# A lower bound from separate bonds, with squares for the couplings between them: one C–H σ bond and one Si–C σ bond of the anion [O-]C=[SiH2]

The anion CH₃OSi⁻ (SMILES [O-]C=[SiH2]). Bond lengths in Å: C–Si 1.81; C–H4 1.13. We keep 4 electrons in 4 atom-centred combinations of RHF/cc-pVDZ orbitals, and freeze the other 28. They are 1 = sp(C→Si), 2 = sp(Si→C), 3 = sp(C→H4), 4 = s(H4). Only the Coulomb integrals (pp|qq) and the larger exchange integrals (pq|pq) are kept, and the mean field of the others is included in h.

H = Σ h_pq E_pq + ½ Σ (pq|rs) (E_pq E_rs − δ_qr E_ps), where E_pq = a†_p↑ a_q↑ + a†_p↓ a_q↓. It is defined by these rounded integrals, in units of 10 millihartree, with h_pq = h_qp and (pq|rs) = (qp|rs) = (rs|pq). Any others are zero.
h11 = −184, h22 = −95, h33 = −174, h44 = −131, h12 = −33, h13 = −10, h14 = −6, h23 = −1, h24 = −8, h34 = −38
(11|11) = 79, (11|22) = 39, (11|33) = 61, (11|44) = 35, (22|22) = 43, (22|33) = 31, (22|44) = 22, (33|33) = 80, (33|44) = 48, (44|44) = 76
(13|13) = 6

Proved bounds are rounded outwards, the gaps between them come from the printed numbers, and a number after “at most” is rounded up. Means, estimates and other approximate numbers below are rounded one at a time, so a list of them can miss its exact total in the last digit, and one that shows as zero may just be small. The bounds and gains that are used to compare choices come from unrounded coefficients, so a proof with rounded ones can differ from them. Choices that are combined are tuned again together, so their gains do not simply add.

The aim is to bound the lowest energy E of 4 electrons from below, while solving nothing larger than two orbitals. Write E12 for E_pq with p = 1 and q = 2, n1 = E11, T12 = E12 + E21, d1 = n1 (n1 − 1)/2 for double occupation, and |X|² = X†X.

An exchange integral K = (pq|pq) contributes −½ K n_p n_q − 2K S_p·S_q + K P_pq to H, where S_p is the spin in orbital p and P_pq = (E_pq² + E_qp²)/2 moves a pair. Between fragments, count its first term as part of the Coulomb repulsion.

## Choosing the fragments

Keep together pairs of orbitals that form bonds in the Hartree–Fock state, and give each fragment the number of electrons that it has there, rounded:
A: orbitals 1 and 2, joined by h12 = −33, with two electrons
B: orbitals 3 and 4, joined by h34 = −38, with two electrons
Solving each bond in the mean field of the rest gives occupations near m = (1.3, 0.7, 1, 1). The potential that these put on each orbital from the other fragments is (93, 53, 97.1, 60.9). Measure each fragment's excess of electrons Q, and each bond's dipole D, from them:
QA = n1 + n2 − 2, QB = n3 + n4 − 2
DA = (n1 − n2)/2 − 0.3, DB = (n3 − n4)/2

Then, with the mean field's double counting as the constant,
H = −158 + HA + HB + W − 10 T13 − 6 T14 − T23 − 8 T24 − 12 S1·S3 + 6 P13
HA = −91 n1 − 42 n2 + 79 d1 + 43 d2 + 39 n1 n2 − 33 T12
HB = −76.9 n3 − 70.1 n4 + 80 d3 + 76 d4 + 48 n3 n4 − 38 T34
W = 36.5 QA QB + 16 QA DB + 20 QB DA + 14 DA DB

## A trial state

Each bond's lowest singlet comes from a 3 × 3 matrix. With the electrons created in the order of their orbitals, up before down, the fragments' states are close to
φA = 50|20⟩ + 40|↑↓⟩ − 40|↓↑⟩ + 23|02⟩, with ⟨HA⟩ ≈ −154.99 and ⟨DA²⟩ ≈ 0.39
φB = 43|20⟩ + 50|↑↓⟩ − 50|↓↑⟩ + 39|02⟩, with ⟨HB⟩ ≈ −161.57 and ⟨DB²⟩ ≈ 0.40
From the unrounded means, their product Φ has an energy of about −474.55. Mixing in a little of what the couplings do to it, in amounts that are tuned numerically with the whole of H, gives
ψ = (1 − 0.07 DA DB + 0.04 E13 + 0.02 E14 + 0.02 E24 + 0.02 E31 + 0.02 E41 + 0.02 E42) Φ
and summing exactly over its determinants shows that E ≤ −474.80.

## A first bound

Each T lies between −2 and 2, so the hops between fragments contribute at least −50. Each P_pq − 2 S_p·S_q is at least −1, as its two parts act on different occupations, so the exchange contributes at least −6. W has only cross terms, and since 2xy ≥ −x² − y², it becomes a sum of squares once enough of each Q² and D² is added. What is added is subtracted from that fragment's Hamiltonian. The amounts are tuned numerically. A Q² costs nothing so long as the fragment still prefers its own number of electrons, but a D² costs its mean value, so the tuning keeps those small.

Completing squares exactly, with the last Q eliminated, confirms that
W + 38.1 QA² + 45.2 QB² + 11 DA² + 10 DB² ≥ 0.
Subtract from each fragment's Hamiltonian all the terms that were added for it to complete squares, and also μQ, with μ = 8, which changes nothing as the Q add up to zero. Its lowest levels with each number of electrons, rounded down, are then these.

| fragment | 0 | 1 | 2 | 3 | 4 |
| --- | --- | --- | --- | --- | --- |
| A | −137.39 | −139.57 | −159.46 | −143.50 | −157.39 |
| B | −164.80 | −151.36 | −165.78 | −140.23 | −142.80 |

Adding the lowest of each gives E ≥ −158 − 50 − 6 − 159.46 − 165.78 = −539.24.

The lower bound is at most 64.44 below the upper bound. Evaluating each nonnegative part in ψ shows where that slack lies.

| part | slack |
| --- | --- |
| the bound on the hops | 49.86 |
| the bound on the exchange | 6.00 |
| the quadratic form | 8.02 |
| fragment A, above its lowest level | 0.29 |
| fragment B, above its lowest level | 0.27 |

## What to improve

The couplings lower the energy from Φ to ψ by only about 0.25, as they act at second order, while this bound pays for them at first order. The cure is to use squares whose large part gives zero on Φ.

For the hops, it may help to use each bond's bonding and antibonding orbitals, which are nearly full and nearly empty unless the bond is stretched. Name them after the bond, with a star for antibonding. Before normalizing, simple ones are
A = (4, 3) and A* = (3, −4) on orbitals 1 and 2, with ⟨nA*⟩ ≈ 0.01 in φA
B = (1, 1) and B* = (1, −1) on orbitals 3 and 4, with ⟨nB*⟩ ≈ 0.02 in φB
Between the normalized orbitals, the hops are
−(91/√50) T(A, B) + (5/√50) T(A, B*) − (12/√50) T(A*, B) − (40/√50) T(A*, B*)

With the best coefficients, better squares would gain this much (computed, not proved).

| better squares for | gain |
| --- | --- |
| the hops as they stand | 18.14 |
| the hops in terms of bonding and antibonding orbitals | 48.17 |
| the exchange | 4.78 |
| the dipoles | 7.99 |

Combined with the exchange and the dipoles, the two ways of treating the hops would gain about 34.23 and 61.52 in all, when tuned together. Treat the hops in terms of bonding and antibonding orbitals, the exchange and the dipoles.

Besides rounding, two things can make a proof fall short: its tuning leaves safety margins, and it doesn't split a coupling between two fragments if either unrounded part would be under a fifth of it.

## Squares for the hops that Pauli's principle blocks

A hop τ T between two nearly full orbitals p and q can hardly act. Summing over spin, |α a_p† − τ a_q†|²/α = τ T_pq + α (2 − n_p) + (τ²/α)(2 − n_q), in which both new terms nearly vanish on Φ. Between two nearly empty orbitals, use |α a_p + τ a_q|²/α in the same way. With α tuned, and rounding up,
−(91/√50) T(A, B) + 15.7(2 − nA) + 10.55(2 − nB) ≥ 0
−(40/√50) T(A*, B*) + 5.36 nA* + 5.98 nB* ≥ 0

## Squares for the charge transfer

Let [Q > 0] and [Q < 0] project on too many and too few electrons in the fragment of orbital p. Removing an electron from p either starts from Q > 0 or ends at Q < 0, so, summing over spin,
|α a_p [Q > 0] + τ a_q|²/α + |α′ a_p† [Q < 0] − τ a_q†|²/α′ = τ T_pq + α n_p [Q > 0] + (τ²/α) n_q + α′ (2 − n_p) [Q < 0] + (τ²/α′)(2 − n_q).
The terms with α and α′ act only on ionized fragments, whose levels have room to come down. A hop's coefficient can be split into a part τ for each of its ends, to use the room in both fragments. With tuned values, and rounding up,
(5/√50) T(A, B*) + 13 nB* [QB > 0] + 0.04 nA + 0.85(2 − nB*) [QB < 0] + 0.59(2 − nA) ≥ 0
−(12/√50) T(A*, B) + 15 nA* [QA > 0] + 0.2 nB + 5.1(2 − nA*) [QA < 0] + 0.57(2 − nB) ≥ 0

## Squares for the exchange

The spin S_p of one orbital in a bond turns the bond's singlet into its triplet. So does the anti-Hermitian spin current S_pq − S_qp, where S_pq = ½ a_p† σ a_q with σ the Pauli matrices. A combination Y of the two annihilates the singlet if, apart from its sign, the current's coefficient is the covalent amplitude divided by the sum of the ionic ones. Rounding that gives
Y1 = S1 − 0.55(S12 − S21)
Y3 = S3 − 0.61(S34 − S43)

For a spin S_r in another fragment, summing over components, |α Y_p + ½ τ S_r|²/α = τ S_p·S_r + α |Y_p|² + (τ²/4α) S_r², and α can grow until an excited level of p's fragment comes down to its ground state. With tuned values, and rounding up,
−4 S1·S3 + 12|Y1|² + 0.34 S3² ≥ 0
−8 S1·S3 + 20|Y3|² + 0.8 S1² ≥ 0

Removing a pair from orbital p, with b_p = a_p↓ a_p↑, either starts from Q > 0 in its fragment or ends at Q < −1. With brackets for the projectors on these, and e_p = 1 − n_p + d_p for an empty orbital, the squares |α b_p [Q > 0] + τ b_q|²/α + |α′ b_p† [Q < −1] + τ b_q†|²/α′ give, after rounding up,
4 P13 + 21 d1 [QA > 0] + 0.77 d3 + 48 e1 [QA < −1] + 0.34 e3 ≥ 0
2 P13 + 20 d3 [QB > 0] + 0.2 d1 + 10 e3 [QB < −1] + 0.4 e1 ≥ 0

## Squares for the dispersion

Give half of each product of two dipoles to each of its bonds. The terms of W with a dipole are then Σ D V, where the fields are
VA = 20 QB + 7 DB
VB = 16 QA + 7 DA
D doesn't vanish on a bond's state φ, but the anti-Hermitian current E_pq − E_qp excites φ in nearly the same way. So R = D + y (E_pq − E_qp) nearly annihilates it, when y minimizes the length of Rφ:
RA = DA − 0.41(E12 − E21), with ⟨|RA|²⟩ ≈ 0.002 in φA
RB = DB − 0.41(E34 − E43), with ⟨|RB|²⟩ ≈ 0.002 in φB
The current drops out of the cross term of the square w |R + V/2w|² = w |R|² + D V + V²/4w, because it commutes with V. That replaces D V by −V²/4w, a polarization energy, and subtracts w |R|² from the bond's Hamiltonian. So w can grow until that brings one of the bond's other levels down to φ. Tuning all the coefficients together gives w = 22.4 for A and w = 23.9 for B. What is left of W is its terms with two Q, which we call W′.

## The improved bound

Completing squares exactly, with the last Q eliminated, confirms that
W′ − VA²/89.6 − VB²/95.6 + 18.4 QA² + 34.9 QB² + 0.9 DA² + DB² ≥ 0.
Subtract from each fragment's Hamiltonian all the terms that were added for it to complete squares, and also μQ, with μ = 6, which changes nothing as the Q add up to zero. Its lowest levels with each number of electrons, rounded down, are then these.

| fragment | 0 | 1 | 2 | 3 | 4 |
| --- | --- | --- | --- | --- | --- |
| A | −154.88 | −155.72 | −156.38 | −154.77 | −137.70 |
| B | −161.88 | −162.55 | −163.36 | −161.41 | −156.73 |

Adding the lowest of each gives E ≥ −158 − 156.38 − 163.36 = −477.74.

The lower bound is at most 2.94 below the upper bound. Evaluating each nonnegative part in ψ shows where that slack lies.

| part | slack |
| --- | --- |
| the squares for T(A, B) | 0.40 |
| the squares for T(A, B*) | 0.07 |
| the squares for T(A*, B) | 0.33 |
| the squares for T(A*, B*) | 0.19 |
| the squares for S1·S3 | 0.47 |
| the squares for P13 | 0.35 |
| the square with RA | 0.15 |
| the square with RB | 0.12 |
| the quadratic form | 0.34 |
| fragment A, above its lowest level | 0.26 |
| fragment B, above its lowest level | 0.26 |

## Result

So −477.74 ≤ E ≤ −474.80 is proved for this Hamiltonian. The window is 2.94 wide (about 29 millihartree). Diagonalizing in floating point gives E ≈ −474.91, which isn't part of the proof.

# The same method for 5 electrons in 5 orbitals of HOO···Cl···BeH with Cl 1.72 Å from O2 and 4.16 Å from Be

The reacting complex HOO···Cl···BeH, with Cl 1.72 Å from O2 and 4.16 Å from Be, in a straight line. Bond lengths in Å: O2–O3 1.42. We keep 5 electrons in 5 atom-centred combinations of ROHF/6-31G orbitals of the doublet, and freeze the other 34. They are 1 = sp(O2→O3), 2 = sp(O3→O2), 3 = p(Cl→O2), 4 = sp(O2→Cl), 5 = sp(Be). Only the Coulomb integrals (pp|qq) and the larger exchange integrals (pq|pq) are kept, and the mean field of the others is included in h. Off-diagonal elements of h that are smaller than 20 millihartree are dropped.

H = Σ h_pq E_pq + ½ Σ (pq|rs) (E_pq E_rs − δ_qr E_ps), where E_pq = a†_p↑ a_q↑ + a†_p↓ a_q↓. It is defined by these rounded integrals, in units of 5 millihartree, with h_pq = h_qp and (pq|rs) = (qp|rs) = (rs|pq). Any others are zero.
h11 = −516, h22 = −397, h33 = −345, h44 = −524, h55 = −151, h12 = −73, h13 = −5, h14 = −21, h23 = −10, h24 = −13, h34 = −57, h35 = 4
(11|11) = 189, (11|22) = 96, (11|33) = 67, (11|44) = 160, (11|55) = 20, (22|22) = 184, (22|33) = 49, (22|44) = 78, (22|55) = 19, (33|33) = 119, (33|44) = 80, (33|55) = 30, (44|44) = 186, (44|55) = 21, (55|55) = 83
(14|14) = 14

The aim is to bound the lowest energy E of 5 electrons from below, while solving nothing larger than two orbitals.

## Choosing the fragments

Keep together pairs of orbitals that form bonds in the Hartree–Fock state, and give each fragment the number of electrons that it has there, rounded:
A: orbitals 1 and 2, joined by h12 = −73, with two electrons
B: orbitals 3 and 4, joined by h34 = −57, with two electrons
C: orbital 5, with one electron
Solving each bond in the mean field of the rest gives occupations near m = (1, 1, 0.8, 1.2, 1). The potential that these put on each orbital from the other fragments is (257.2, 151.8, 146, 252, 88.2). Measure each fragment's excess of electrons Q, and each bond's dipole D, from them:
QA = n1 + n2 − 2, QB = n3 + n4 − 2, QC = n5 − 1
DA = (n1 − n2)/2, DB = (n3 − n4)/2 + 0.2

Then, with the mean field's double counting as the constant,
H = −458.2 + HA + HB + HC + W − 5 T13 − 21 T14 − 10 T23 − 13 T24 + 4 T35 − 28 S1·S4 + 14 P14
HA = −258.8 n1 − 245.2 n2 + 189 d1 + 184 d2 + 96 n1 n2 − 73 T12
HB = −199 n3 − 272 n4 + 119 d3 + 186 d4 + 80 n3 n4 − 57 T34
HC = −62.8 n5 + 83 d5
W = 86.75 QA QB + 19.5 QA QC − 57.5 QA DB + 25.5 QB QC + 46.5 QB DA + QC DA + 9 QC DB − 57 DA DB

## A trial state

Each bond's lowest singlet comes from a 3 × 3 matrix. With the electrons created in the order of their orbitals, up before down, the fragments' states are close to
φA = 39|20⟩ + 50|↑↓⟩ − 50|↓↑⟩ + 35|02⟩, with ⟨HA⟩ ≈ −515.82 and ⟨DA²⟩ ≈ 0.35
φB = 29|20⟩ + 50|↑↓⟩ − 50|↓↑⟩ + 47|02⟩, with ⟨HB⟩ ≈ −477.87 and ⟨DB²⟩ ≈ 0.35
φC = |↑⟩, with ⟨HC⟩ ≈ −62.80
From the unrounded means, their product Φ has an energy of about −1514.76. Mixing in a little of what the couplings do to it, in amounts that are tuned numerically with the whole of H, gives
ψ = (1 + 0.15 DA DB + 0.03 E13 + 0.04 E14 + 0.02 E23 + 0.03 E24 + 0.02 E32 − 0.04 E35 + 0.09 E41 + 0.06 E42 − 0.02 E53) Φ
and summing exactly over its determinants shows that E ≤ −1517.07.

## A first bound

Each T lies between −2 and 2, so the hops between fragments contribute at least −106. Each P_pq − 2 S_p·S_q is at least −1, as its two parts act on different occupations, so the exchange contributes at least −14.

Completing squares exactly, with the last Q eliminated, confirms that
W + 100.7 QA² + 74.4 QB² + 43.4 DA² + 44.5 DB² ≥ 0.
Subtract from each fragment's Hamiltonian all the terms that were added for it to complete squares, and also μQ, with μ = −62, which changes nothing as the Q add up to zero. Its lowest levels with each number of electrons, rounded down, are then these.

| fragment | 0 | 1 | 2 | 3 | 4 |
| --- | --- | --- | --- | --- | --- |
| A | −526.80 | −498.87 | −532.64 | −500.18 | −529.80 |
| B | −423.38 | −448.14 | −495.24 | −476.61 | −492.38 |
| C | −62.00 | −62.80 | 19.40 | none | none |

Adding the lowest of each gives E ≥ −458.2 − 106 − 14 − 532.64 − 495.24 − 62.8 = −1668.88.

The lower bound is at most 151.81 below the upper bound.

| part | slack |
| --- | --- |
| the bound on the hops | 103.75 |
| the bound on the exchange | 14.03 |
| the quadratic form | 29.53 |
| fragment A, above its lowest level | 2.15 |
| fragment B, above its lowest level | 2.34 |
| fragment C, above its lowest level | 0.01 |

## What to improve

The couplings lower the energy from Φ to ψ by only about 2.31, as they act at second order, while this bound pays for them at first order.

For the hops, it may help to use each bond's bonding and antibonding orbitals, which are nearly full and nearly empty unless the bond is stretched. Before normalizing, simple ones are
A = (1, 1) and A* = (1, −1) on orbitals 1 and 2, with ⟨nA*⟩ ≈ 0.04 in φA
B = (3, 4) and B* = (4, −3) on orbitals 3 and 4, with ⟨nB*⟩ ≈ 0.05 in φB
Between the normalized orbitals, the hops are
−(181/√50) T(A, B) + (42/√50) T(A, B*) − (17/√50) T(A*, B) + (44/√50) T(A*, B*) + 2.4 T(B, 5) + 3.2 T(B*, 5)

With the best coefficients, better squares would gain this much (computed, not proved).

| better squares for | gain |
| --- | --- |
| the hops as they stand | 19.88 |
| the hops in terms of bonding and antibonding orbitals | 93.11 |
| the exchange | 8.28 |
| the dipoles | 30.96 |

Combined with the exchange and the dipoles, the two ways of treating the hops would gain about 62.10 and 132.16 in all, when tuned together. Treat the hops in terms of bonding and antibonding orbitals, the exchange and the dipoles.

## Squares for the hops that Pauli's principle blocks

With α tuned, and rounding up,
−(181/√50) T(A, B) + 23.74(2 − nA) + 27.6(2 − nB) ≥ 0
(44/√50) T(A*, B*) + 8.08 nA* + 4.8 nB* ≥ 0

## Squares for the charge transfer

With tuned values, and rounding up,
(42/√50) T(A, B*) + 10.7 nA [QA > 0] + 3.3 nB* + 21(2 − nA) [QA < 0] + 1.68(2 − nB*) ≥ 0
−(17/√50) T(A*, B) + 2 nB [QB > 0] + 2.9 nA* + 17(2 − nB) [QB < 0] + 0.34(2 − nA*) ≥ 0
2.4 T(B, 5) + 31 n5 [QC > 0] + 0.19 nB + 2.4(2 − n5) [QC < 0] + 2.4(2 − nB) ≥ 0
2.4 T(B*, 5) + 5.1 nB* [QB > 0] + 1.13 n5 + 10(2 − nB*) [QB < 0] + 0.58(2 − n5) ≥ 0
0.8 T(B*, 5) + 4.5 n5 [QC > 0] + 0.15 nB* + 2.2(2 − n5) [QC < 0] + 0.3(2 − nB*) ≥ 0

## Squares for the exchange

The spin S_p of one orbital in a bond turns the bond's singlet into its triplet. So does the anti-Hermitian spin current S_pq − S_qp, where S_pq = ½ a_p† σ a_q with σ the Pauli matrices. A combination Y of the two annihilates the singlet if, apart from its sign, the current's coefficient is the covalent amplitude divided by the sum of the ionic ones. Rounding that gives
Y1 = S1 − 0.68(S12 − S21)

With tuned values, and rounding up,
−28 S1·S4 + 32.8|Y1|² + 5.98 S4² ≥ 0

Removing a pair from orbital p, with b_p = a_p↓ a_p↑, either starts from Q > 0 in its fragment or ends at Q < −1. With brackets for the projectors on these, and e_p = 1 − n_p + d_p for an empty orbital, the squares |α b_p [Q > 0] + τ b_q|²/α + |α′ b_p† [Q < −1] + τ b_q†|²/α′ give
10 P14 + 22 d1 [QA > 0] + 4.55 d4 + 44 e1 [QA < −1] + 2.28 e4 ≥ 0
4 P14 + 10 d4 [QB > 0] + 1.6 d1 + 42 e4 [QB < −1] + 0.39 e1 ≥ 0

## Squares for the dispersion

The terms of W with a dipole are then Σ D V, where the fields are
VA = 46.5 QB + QC − 28.5 DB
VB = −57.5 QA + 9 QC − 28.5 DA
D doesn't vanish on a bond's state φ, but the anti-Hermitian current E_pq − E_qp excites φ in nearly the same way. So R = D + y (E_pq − E_qp) nearly annihilates it, when y minimizes the length of Rφ:
RA = DA − 0.37(E12 − E21), with ⟨|RA|²⟩ ≈ 0.002 in φA
RB = DB − 0.37(E34 − E43), with ⟨|RB|²⟩ ≈ 0.003 in φB
Tuning all the coefficients together gives w = 71.4 for A and w = 63.2 for B.

## The improved bound

Completing squares exactly, with the last Q eliminated, confirms that
W′ − VA²/285.6 − VB²/252.8 + 69 QA² + 53.6 QB² + 7.9 DA² + 6.7 DB² ≥ 0.
Subtract from each fragment's Hamiltonian all the terms that were added for it to complete squares, and also μQ, with μ = −53, which changes nothing as the Q add up to zero. Its lowest levels with each number of electrons, rounded down, are then these.

| fragment | 0 | 1 | 2 | 3 | 4 |
| --- | --- | --- | --- | --- | --- |
| A | −516.55 | −519.61 | −522.32 | −521.55 | −487.96 |
| B | −485.44 | −488.94 | −492.05 | −491.05 | −473.83 |
| C | −63.36 | −64.51 | −62.86 | none | none |

Adding the lowest of each gives E ≥ −458.2 − 522.32 − 492.05 − 64.51 = −1537.08.

The lower bound is at most 20.01 below the upper bound.

| part | slack |
| --- | --- |
| the squares for T(A, B) | 2.05 |
| the squares for T(A, B*) | 2.30 |
| the squares for T(A*, B) | 0.74 |
| the squares for T(A*, B*) | 0.64 |
| the squares for T(B, 5) | 0.45 |
| the squares for T(B*, 5) | 2.16 |
| the squares for S1·S4 | 2.83 |
| the squares for P14 | 1.96 |
| the square with RA | 0.42 |
| the square with RB | 0.61 |
| the quadratic form | 3.14 |
| fragment A, above its lowest level | 1.24 |
| fragment B, above its lowest level | 1.47 |
| fragment C, above its lowest level | 0.00 |

## Result

So −1537.08 ≤ E ≤ −1517.07 is proved for this Hamiltonian. The window is 20.01 wide (about 100 millihartree). Diagonalizing in floating point gives E ≈ −1517.45, which isn't part of the proof.

# The same method for 5 electrons in 5 orbitals of HOO···Cl···BeH with Cl 2.37 Å from O2 and 2.21 Å from Be

The reacting complex HOO···Cl···BeH, with Cl 2.37 Å from O2 and 2.21 Å from Be, in a straight line. Bond lengths in Å: O2–O3 1.42. We keep 5 electrons in 5 atom-centred combinations of ROHF/6-31G orbitals of the doublet, and freeze the other 34. They are 1 = sp(O2→O3), 2 = sp(O3→O2), 3 = sp(Cl→Be), 4 = sp(Be→Cl), 5 = p(O2). Only the Coulomb integrals (pp|qq) and the larger exchange integrals (pq|pq) are kept, and the mean field of the others is included in h. Off-diagonal elements of h that are smaller than 20 millihartree are dropped.

H = Σ h_pq E_pq + ½ Σ (pq|rs) (E_pq E_rs − δ_qr E_ps), where E_pq = a†_p↑ a_q↑ + a†_p↓ a_q↓. It is defined by these rounded integrals, in units of 5 millihartree, with h_pq = h_qp and (pq|rs) = (qp|rs) = (rs|pq). Any others are zero.
h11 = −467, h22 = −388, h33 = −332, h44 = −207, h55 = −432, h12 = −72, h34 = −45, h35 = 15
(11|11) = 187, (11|22) = 95, (11|33) = 40, (11|44) = 27, (11|55) = 154, (22|22) = 185, (22|33) = 34, (22|44) = 24, (22|55) = 79, (33|33) = 131, (33|44) = 68, (33|55) = 43, (44|44) = 91, (44|55) = 28, (55|55) = 162
(15|15) = 11

The aim is to bound the lowest energy E of 5 electrons from below, while solving nothing larger than two orbitals.

## Choosing the fragments

Keep together pairs of orbitals that form bonds in the Hartree–Fock state, and give each fragment the number of electrons that it has there, rounded:
A: orbitals 1 and 2, joined by h12 = −72, with two electrons
B: orbitals 3 and 4, joined by h34 = −45, with two electrons
C: orbital 5, with one electron
Solving each bond in the mean field of the rest gives occupations near m = (1, 1, 1.4, 0.6, 1). The potential that these put on each orbital from the other fragments is (220.7, 141, 117, 79, 304.5). Measure each fragment's excess of electrons Q, and each bond's dipole D, from them:
QA = n1 + n2 − 2, QB = n3 + n4 − 2, QC = n5 − 1
DA = (n1 − n2)/2, DB = (n3 − n4)/2 − 0.4

Then, with the mean field's double counting as the constant,
H = −438.7 + HA + HB + HC + W + 15 T35 − 22 S1·S5 + 11 P15
HA = −246.3 n1 − 247 n2 + 187 d1 + 185 d2 + 95 n1 n2 − 72 T12
HB = −215 n3 − 128 n4 + 131 d3 + 91 d4 + 68 n3 n4 − 45 T34
HC = −127.5 n5 + 162 d5
W = 31.25 QA QB + 113.75 QA QC + 11.5 QA DB + 35.5 QB QC + 4.5 QB DA + 69.5 QC DA + 15 QC DB + 3 DA DB

## A trial state

Each bond's lowest singlet comes from a 3 × 3 matrix. With the electrons created in the order of their orbitals, up before down, the fragments' states are close to
φA = 36|20⟩ + 50|↑↓⟩ − 50|↓↑⟩ + 37|02⟩, with ⟨HA⟩ ≈ −503.82 and ⟨DA²⟩ ≈ 0.35
φB = 50|20⟩ + 34|↑↓⟩ − 34|↓↑⟩ + 16|02⟩, with ⟨HB⟩ ≈ −360.98 and ⟨DB²⟩ ≈ 0.35
φC = |↑⟩, with ⟨HC⟩ ≈ −127.50
From the unrounded means, their product Φ has an energy of about −1431.00. Mixing in a little of what the couplings do to it, in amounts that are tuned numerically with the whole of H, gives
ψ = (1 − 0.04 E35 + 0.04 E45 − 0.08 E53 − 0.06 E54) Φ
and summing exactly over its determinants shows that E ≤ −1432.72.

## A first bound

Each T lies between −2 and 2, so the hops between fragments contribute at least −30. Each P_pq − 2 S_p·S_q is at least −1, as its two parts act on different occupations, so the exchange contributes at least −11.

Completing squares exactly, with the last Q eliminated, confirms that
W + 92.1 QA² + 64.8 QB² + 80.2 QC² + 25.4 DA² + 1.5 DB² ≥ 0.
Subtract from each fragment's Hamiltonian all the terms that were added for it to complete squares, and also μQ, with μ = −47, which changes nothing as the Q add up to zero. Its lowest levels with each number of electrons, rounded down, are then these.

| fragment | 0 | 1 | 2 | 3 | 4 |
| --- | --- | --- | --- | --- | --- |
| A | −462.40 | −464.11 | −513.20 | −487.42 | −509.00 |
| B | −353.44 | −346.09 | −361.52 | −336.41 | −357.44 |
| C | −127.20 | −127.50 | −126.20 | none | none |

Adding the lowest of each gives E ≥ −438.7 − 30 − 11 − 513.2 − 361.52 − 127.5 = −1481.92.

The lower bound is at most 49.20 below the upper bound.

| part | slack |
| --- | --- |
| the bound on the hops | 26.65 |
| the bound on the exchange | 11.00 |
| the quadratic form | 10.72 |
| fragment A, above its lowest level | 0.55 |
| fragment B, above its lowest level | 0.26 |
| fragment C, above its lowest level | 0.01 |
| rounding of the total and of the rows above | 0.01 |

## What to improve

The couplings lower the energy from Φ to ψ by only about 1.72, as they act at second order, while this bound pays for them at first order.

For the hops, it may help to use each bond's bonding and antibonding orbitals, which are nearly full and nearly empty unless the bond is stretched. Before normalizing, simple ones are
A = (1, 1) and A* = (1, −1) on orbitals 1 and 2, with ⟨nA*⟩ ≈ 0.05 in φA
B = (4, 3) and B* = (3, −4) on orbitals 3 and 4, with ⟨nB*⟩ ≈ 0.03 in φB
Between the normalized orbitals, the hops are
12 T(B, 5) + 9 T(B*, 5)

With the best coefficients, better squares would gain this much (computed, not proved).

| better squares for | gain |
| --- | --- |
| the hops as they stand | 18.01 |
| the hops in terms of bonding and antibonding orbitals | 10.31 |
| the exchange | 8.07 |
| the dipoles | 9.47 |

Combined with the exchange and the dipoles, the two ways of treating the hops would gain about 42.08 and 36.46 in all, when tuned together. Treat the hops as they stand, the exchange and the dipoles.

## Squares for the charge transfer

With tuned values, and rounding up,
15 T35 + 50.3 n3 [QB > 0] + 4.48 n5 + 61.4(2 − n3) [QB < 0] + 3.67(2 − n5) ≥ 0

## Squares for the exchange

The spin S_p of one orbital in a bond turns the bond's singlet into its triplet. So does the anti-Hermitian spin current S_pq − S_qp, where S_pq = ½ a_p† σ a_q with σ the Pauli matrices. A combination Y of the two annihilates the singlet if, apart from its sign, the current's coefficient is the covalent amplitude divided by the sum of the ionic ones. Rounding that gives
Y1 = S1 − 0.68(S12 − S21)

With tuned values, and rounding up,
−22 S1·S5 + 87|Y1|² + 1.4 S5² ≥ 0

Removing a pair from orbital p, with b_p = a_p↓ a_p↑, either starts from Q > 0 in its fragment or ends at Q < −1. With brackets for the projectors on these, and e_p = 1 − n_p + d_p for an empty orbital, the squares |α b_p [Q > 0] + τ b_q|²/α + |α′ b_p† [Q < −1] + τ b_q†|²/α′ give
11 P15 + 26.2 d1 [QA > 0] + 4.62 d5 + 133 e1 [QA < −1] + 0.91 e5 ≥ 0

## Squares for the dispersion

The terms of W with a dipole are then Σ D V, where the fields are
VA = 4.5 QB + 69.5 QC + 1.5 DB
VB = 11.5 QA + 15 QC + 1.5 DA
D doesn't vanish on a bond's state φ, but the anti-Hermitian current E_pq − E_qp excites φ in nearly the same way. So R = D + y (E_pq − E_qp) nearly annihilates it, when y minimizes the length of Rφ:
RA = DA − 0.36(E12 − E21), with ⟨|RA|²⟩ ≈ 0.000 in φA
RB = DB − 0.39(E34 − E43), with ⟨|RB|²⟩ ≈ 0.006 in φB
Tuning all the coefficients together gives w = 60.8 for A and w = 7.7 for B.

## The improved bound

Completing squares exactly, with the last Q eliminated, confirms that
W′ − VA²/243.2 − VB²/30.8 + 67.3 QA² + 78.5 QC² + 0.2 DA² + 0.1 DB² ≥ 0.
Subtract from each fragment's Hamiltonian all the terms that were added for it to complete squares, and also μQ, with μ = −49, which changes nothing as the Q add up to zero. Its lowest levels with each number of electrons, rounded down, are then these.

| fragment | 0 | 1 | 2 | 3 | 4 |
| --- | --- | --- | --- | --- | --- |
| A | −500.20 | −481.66 | −503.92 | −502.93 | −432.00 |
| B | −222.05 | −360.07 | −361.08 | −360.27 | −195.85 |
| C | −135.75 | −136.70 | −136.08 | none | none |

Adding the lowest of each gives E ≥ −438.7 − 503.92 − 361.08 − 136.7 = −1440.4.

The lower bound is at most 7.68 below the upper bound.

| part | slack |
| --- | --- |
| the squares for T35 | 5.83 |
| the squares for S1·S5 | 1.04 |
| the squares for P15 | 0.05 |
| the square with RA | 0.23 |
| the square with RB | 0.15 |
| the quadratic form | 0.31 |
| fragment A, above its lowest level | 0.02 |
| fragment B, above its lowest level | 0.05 |
| fragment C, above its lowest level | 0.01 |
| rounding of the total and of the rows above | −0.01 |

## Result

So −1440.40 ≤ E ≤ −1432.72 is proved for this Hamiltonian. The window is 7.68 wide (about 38 millihartree). Diagonalizing in floating point gives E ≈ −1433.34, which isn't part of the proof.